The mixture A₃B₂C in a two-dimensional trap, with Gaussian forces

Three bosons A of mass 2, two bosons B of mass 6 and one particle C of mass 1 move in ℝ², each with p²/2m + ½mx² (ħ = ω = 1). A pair at distance r has V = 0 for AA, V = 8 exp(−r²) for AB, V = 2 exp(−r²) for AC, V = −4 exp(−r²) for BB and V = 2 exp(−r²) for BC. E is the ground-state energy.

Bounds, including those on the pairs' levels, are rounded outwards (lower ones down, upper ones up). The gap and its percentage come from the printed numbers.

The total mass is 6 + 12 + 1 = 19. Post's identity makes H − 1 a sum of pair terms ½wp² + ½kr² + V, with k = mm′/19 and w = (m + m′)²/(19mm′). Bazley's projection certifies their levels.
pair | number | k | w | √(wk) | first order | level ≥
AA | 3 | 4/19 | 4/19 | 0.2105 | 0.2105 + 0 | 0.2105
AB | 6 | 12/19 | 16/57 | 0.4211 | 0.4211 + 4.8000 | 1.8406
AC | 3 | 2/19 | 9/38 | 0.1579 | 0.1579 + 0.8000 | 0.4342
BB | 1 | 36/19 | 4/19 | 0.6316 | 0.6316 − 3.0000 | −2.6403
BC | 2 | 6/19 | 49/114 | 0.3684 | 0.3684 + 0.9231 | 0.9130
So E ≥ 1 + 3 × 0.2105 + 6 × 1.8406 + 3 × 0.4342 − 2.6403 + 2 × 0.9130 = 13.1634.

The internal kinetic energy of A₃ and B₂ can be reshared, since any normalized mix of pᵢ − P/N, pⱼ − P′/N′ and two species' relative momentum is conjugate to r, with P and P′ their total momenta. A share s from N bosons of total mass M gives like pairs w = 4s/M, and n unlike pairs √w = Σ√(s(N − 1)²/Mn) + √((M + M′)²/19MM′n). A gives 0.266 (was 6/19) to AA, 0.683 (was 12/19) to AB and 0.051 (was 1/19) to AC; B gives 0.138 (was 6/19) to AB, 0.85 (was 12/19) to BB and 0.012 (was 1/19) to BC (0.54 s to optimize).
pair | w, rounded down | √(wk) | first order | level ≥
AA | 0.266 × 2/3 ≥ 0.17733 | 0.1932 | 0.1932 + 0 | 0.1932
AB | [√(0.683 × 1/9) + √(0.138 × 1/72) + √(3/76)]² ≥ 0.26826 | 0.4116 | 0.4116 + 4.8434 | 1.8300
AC | [√(0.051 × 2/9) + √(49/342)]² ≥ 0.23520 | 0.1573 | 0.1573 + 0.8017 | 0.4336
BB | 0.85 × 1/3 ≥ 0.28333 | 0.7327 | 0.7327 − 2.8846 | −2.4377
BC | [√(0.012 × 1/24) + √(169/456)]² ≥ 0.39833 | 0.3547 | 0.3547 + 0.9420 | 0.9020
Now E ≥ 1 + 3 × 0.1932 + 6 × 1.8300 + 3 × 0.4336 − 2.4377 + 2 × 0.9020 = 13.2267.

From above take exp(−½Σar²), with a = 0.34 for AA, 0.039 for AB, 0.026 for AC, 4.6 for BB and 0.14 for BC. A pair has ⟨r²⟩ = R and ⟨exp(−r²)⟩ = (1 + R)^(−1), where R is its resistance in a network of conductances a. Modes within A have stiffness 3 × 0.34 + 2 × 0.039 + 1 × 0.026 = 1.124 and within B have stiffness 3 × 0.039 + 2 × 4.6 + 1 × 0.14 = 9.457. Energies are rounded up.
pair | R | (1/2)a(1/m + 1/m′) | (1/2)kR | ⟨V⟩ | all such pairs
AA | 2/1.124 ≈ 1.7794 | 0.1700 | 0.1874 | 0 | 1.0722
AB | (2/3)/1.124 + (1/2)/9.457 + 1/0.2950 ≈ 4.0358 | 0.0130 | 1.2745 | 1.5887 | 17.2572
AC | (2/3)/1.124 + 1/0.20547 ≈ 5.460 | 0.0195 | 0.2874 | 0.3096 | 1.8495
BB | 2/9.457 ≈ 0.21148 | 0.7667 | 0.2004 | −3.3017 | −2.3346
BC | (1/2)/9.457 + 1/0.3385 ≈ 3.0071 | 0.0817 | 0.4749 | 0.4992 | 2.1116
With the centre of mass, E ≤ 20.9559.

So 13.2267 ≤ E ≤ 20.9559. The gap 7.7292 is 52% of the trial state's Σ|⟨V⟩| = 14.8, and resharing gained little. Gaussians of the unrounded widths overshoot the reshared levels by totals of 0.1321 for AA, 6.3986 for AB, 0.5548 for AC, 0.0063 for BB and 0.2767 for BC, leaving 0.3607 for the trial state's extra kinetic energy and rounding. Repulsion wins, as E is above the free 6.

Changing only AB gives:
V for AB | A's share to AB | Post | reshared | upper
−8 exp(−r²) | 0.97 | −33.735 | −32.691 | −31.534
4 exp(−r²) | 0.605 | 11.444 | 11.527 | 15.387
16 exp(−r²) | 0.73 | 14.815 | 14.874 | 28.871